A ground-state mean from energy bounds: an Ising model with transverse fields on some sites on two triangles that share a side

Each site has a spin ½ with Pauli matrices X, Y, Z, and a string is a product of these. Enclose ⟨O⟩ in any ground state, for
  (a) H = −Z₁Z₂ − Z₁Z₃ − Z₂Z₃ − Z₂Z₄ − Z₃Z₄ − X₂
    O = Z₁Z₂ + Z₁Z₃ + Z₂Z₃ + Z₂Z₄ + Z₃Z₄
  (b) H = −Z₁Z₂ − Z₁Z₃ − 2Z₂Z₃ − Z₂Z₄ − Z₃Z₄ − 4X₁ − 3X₂
    O = Z₁Z₂ + Z₁Z₃ + Z₂Z₃ + Z₂Z₄ + Z₃Z₄
  (c) H = −2Z₁Z₂ − 2Z₁Z₃ − 2Z₂Z₃ − 2Z₂Z₄ − 2Z₃Z₄ − X₂
    O = Z₁Z₂ + Z₁Z₃ + Z₂Z₃ + Z₂Z₄ + Z₃Z₄

Bounds are rounded outwards (lower ones down, upper ones up). Percentages come from the rounded numbers as printed.

(a) For an upper bound, take these blocks side by side (unnormalized, with Z = 1 on ↑):
  6|↑↑⟩ + |↑↓⟩ on sites 1 and 2, with ⟨Z₁⟩ = 1, ⟨X₂⟩ = 12/37, ⟨Z₂⟩ = ⟨Z₁Z₂⟩ = 35/37
  |↑↑⟩ on sites 3 and 4, with ⟨Z₃⟩ = ⟨Z₄⟩ = ⟨Z₃Z₄⟩ = 1
A term's mean is the product of its parts' means in the blocks. This gives ⟨H⟩ = −35/37 − 1 − 35/37 − 35/37 − 1 − 12/37 = −191/37 ≤ −5.1621.

If K = H + λO has ⟨K⟩ ≥ L in every state, then in a ground state λ⟨O⟩ is at least L minus the trial energy.

For λ = 1/2, K = −(1/2)Z₁Z₂ − (1/2)Z₁Z₃ − (1/2)Z₂Z₃ − (1/2)Z₂Z₄ − (1/2)Z₃Z₄ − X₂. On any set of mutually anticommuting strings P, Σ⟨P⟩² ≤ 1, because the operator Σ⟨P⟩P has the mean Σ⟨P⟩² and squares to that same number. These inequalities can be added with weights. The weighted sets
  5 × {Z₁Z₂, X₂}
  4 × {Z₁Z₃}
  5 × {Z₂Z₃, X₂}
  5 × {Z₂Z₄, X₂}
  4 × {Z₃Z₄}
add up to 5⟨Z₁Z₂⟩² + 4⟨Z₁Z₃⟩² + 5⟨Z₂Z₃⟩² + 5⟨Z₂Z₄⟩² + 4⟨Z₃Z₄⟩² + 15⟨X₂⟩² ≤ 23. By Cauchy–Schwarz, with each squared coupling divided by its coefficient in that sum,
  ⟨K⟩² ≤ 23·((1/4)/5 + (1/4)/4 + (1/4)/5 + (1/4)/5 + (1/4)/4 + 1/15) = 943/120,
so ⟨O⟩ ≥ (−√(943/120) + 5.1621)/(1/2) ≥ 4.717.

For λ = −1/2, K = −(3/2)Z₁Z₂ − (3/2)Z₁Z₃ − (3/2)Z₂Z₃ − (3/2)Z₂Z₄ − (3/2)Z₃Z₄ − X₂. The weighted sets
  1 × {Z₁Z₂, X₂}
  1 × {Z₁Z₃}
  1 × {Z₂Z₃, X₂}
  1 × {Z₂Z₄, X₂}
  1 × {Z₃Z₄}
add up to ⟨Z₁Z₂⟩² + ⟨Z₁Z₃⟩² + ⟨Z₂Z₃⟩² + ⟨Z₂Z₄⟩² + ⟨Z₃Z₄⟩² + 3⟨X₂⟩² ≤ 5. By Cauchy–Schwarz,
  ⟨K⟩² ≤ 5·((9/4)/1 + (9/4)/1 + (9/4)/1 + (9/4)/1 + (9/4)/1 + 1/3) = 695/12,
so ⟨O⟩ ≤ (√(695/12) − 5.1621)/(1/2) ≤ 4.897.

Hence 4.717 ≤ ⟨O⟩ ≤ 4.897, which is 1.8% of [−5, 5]. Numerically (uncertified) ⟨O⟩ ≈ 4.846.

(b) For an upper bound, take these blocks side by side:
  2|↑⟩ + 3|↓⟩ on site 1, with ⟨X₁⟩ = 12/13, ⟨Z₁⟩ = −5/13
  2|↑↓↓⟩ + 5|↓↓↓⟩ on sites 2, 3 and 4, with ⟨X₂⟩ = 20/29, ⟨Z₂⟩ = −21/29, ⟨Z₃⟩ = −1, ⟨Z₂Z₃⟩ = ⟨Z₂Z₄⟩ = 21/29, ⟨Z₃Z₄⟩ = 1
This gives ⟨H⟩ = −(−5/13)·(−21/29) − (−5/13)·(−1) − 2·(21/29) − 21/29 − 1 − 4·(12/13) − 3·(20/29) = −3618/377 ≤ −9.5968.

For λ = 1/2, K = −(1/2)Z₁Z₂ − (1/2)Z₁Z₃ − (3/2)Z₂Z₃ − (1/2)Z₂Z₄ − (1/2)Z₃Z₄ − 4X₁ − 3X₂. The weighted sets
  4 × {Z₁Z₂, X₁}
  4 × {Z₁Z₃, X₁}
  5 × {Z₂Z₃, X₂}
  2 × {Z₂Z₄, X₂}
  1 × {Z₃Z₄}
add up to 4⟨Z₁Z₂⟩² + 4⟨Z₁Z₃⟩² + 5⟨Z₂Z₃⟩² + 2⟨Z₂Z₄⟩² + ⟨Z₃Z₄⟩² + 8⟨X₁⟩² + 7⟨X₂⟩² ≤ 16. By Cauchy–Schwarz,
  ⟨K⟩² ≤ 16·((1/4)/4 + (1/4)/4 + (9/4)/5 + (1/4)/2 + (1/4)/1 + 16/8 + 9/7) = 2372/35,
so ⟨O⟩ ≥ (−√(2372/35) + 9.5968)/(1/2) ≥ 2.728.

For λ = −1/2, K = −(3/2)Z₁Z₂ − (3/2)Z₁Z₃ − (5/2)Z₂Z₃ − (3/2)Z₂Z₄ − (3/2)Z₃Z₄ − 4X₁ − 3X₂. The weighted sets
  5 × {Z₁Z₂, X₁}
  5 × {Z₁Z₃, X₁}
  6 × {Z₂Z₃, X₂}
  4 × {Z₂Z₄, X₂}
  3 × {Z₃Z₄}
add up to 5⟨Z₁Z₂⟩² + 5⟨Z₁Z₃⟩² + 6⟨Z₂Z₃⟩² + 4⟨Z₂Z₄⟩² + 3⟨Z₃Z₄⟩² + 10⟨X₁⟩² + 10⟨X₂⟩² ≤ 23. By Cauchy–Schwarz,
  ⟨K⟩² ≤ 23·((9/4)/5 + (9/4)/5 + (25/4)/6 + (9/4)/4 + (9/4)/3 + 16/10 + 9/10) = 31763/240,
so ⟨O⟩ ≤ (√(31763/240) − 9.5968)/(1/2) ≤ 3.815.

Hence 2.728 ≤ ⟨O⟩ ≤ 3.815, which is 11% of [−5, 5]. Numerically ⟨O⟩ ≈ 3.214.

(c) For an upper bound, start from the uniform mixture with Z₁Z₂ = Z₁Z₃ = Z₃Z₄ = 1. With c = cos θ and s = sin θ, U = exp(iθG/2) has U†PU = cP + i·sPG if P anticommutes with G. Apply U for
  G = Z₁Y₂, c₁ = 40/41, s₁ = −9/41
Only products of the fixed strings have nonzero means in the starting state, so ⟨Z₁Z₂⟩ = ⟨Z₂Z₃⟩ = ⟨Z₂Z₄⟩ = c₁ = 40/41, ⟨Z₁Z₃⟩ = ⟨Z₃Z₄⟩ = 1, ⟨X₂⟩ = −s₁ = 9/41. This gives ⟨H⟩ = −2·(40/41) − 2 − 2·(40/41) − 2·(40/41) − 2 − 9/41 = −413/41 ≤ −10.0731.

For λ = 1/2, K = −(3/2)Z₁Z₂ − (3/2)Z₁Z₃ − (3/2)Z₂Z₃ − (3/2)Z₂Z₄ − (3/2)Z₃Z₄ − X₂. The weighted sets
  1 × {Z₁Z₂, X₂}
  1 × {Z₁Z₃}
  1 × {Z₂Z₃, X₂}
  1 × {Z₂Z₄, X₂}
  1 × {Z₃Z₄}
add up to ⟨Z₁Z₂⟩² + ⟨Z₁Z₃⟩² + ⟨Z₂Z₃⟩² + ⟨Z₂Z₄⟩² + ⟨Z₃Z₄⟩² + 3⟨X₂⟩² ≤ 5. By Cauchy–Schwarz,
  ⟨K⟩² ≤ 5·((9/4)/1 + (9/4)/1 + (9/4)/1 + (9/4)/1 + (9/4)/1 + 1/3) = 695/12,
so ⟨O⟩ ≥ (−√(695/12) + 10.0731)/(1/2) ≥ 4.925.

For λ = −1, K = −3Z₁Z₂ − 3Z₁Z₃ − 3Z₂Z₃ − 3Z₂Z₄ − 3Z₃Z₄ − X₂. The weighted sets
  1 × {Z₁Z₂, X₂}
  1 × {Z₁Z₃}
  1 × {Z₂Z₃, X₂}
  1 × {Z₂Z₄, X₂}
  1 × {Z₃Z₄}
add up to ⟨Z₁Z₂⟩² + ⟨Z₁Z₃⟩² + ⟨Z₂Z₃⟩² + ⟨Z₂Z₄⟩² + ⟨Z₃Z₄⟩² + 3⟨X₂⟩² ≤ 5. By Cauchy–Schwarz,
  ⟨K⟩² ≤ 5·(9 + 9 + 9 + 9 + 9 + 1/3) = 680/3,
so ⟨O⟩ ≤ (√(680/3) − 10.0731) ≤ 4.983.

Hence 4.925 ≤ ⟨O⟩ ≤ 4.983, which is 0.58% of [−5, 5]. Numerically ⟨O⟩ ≈ 4.959.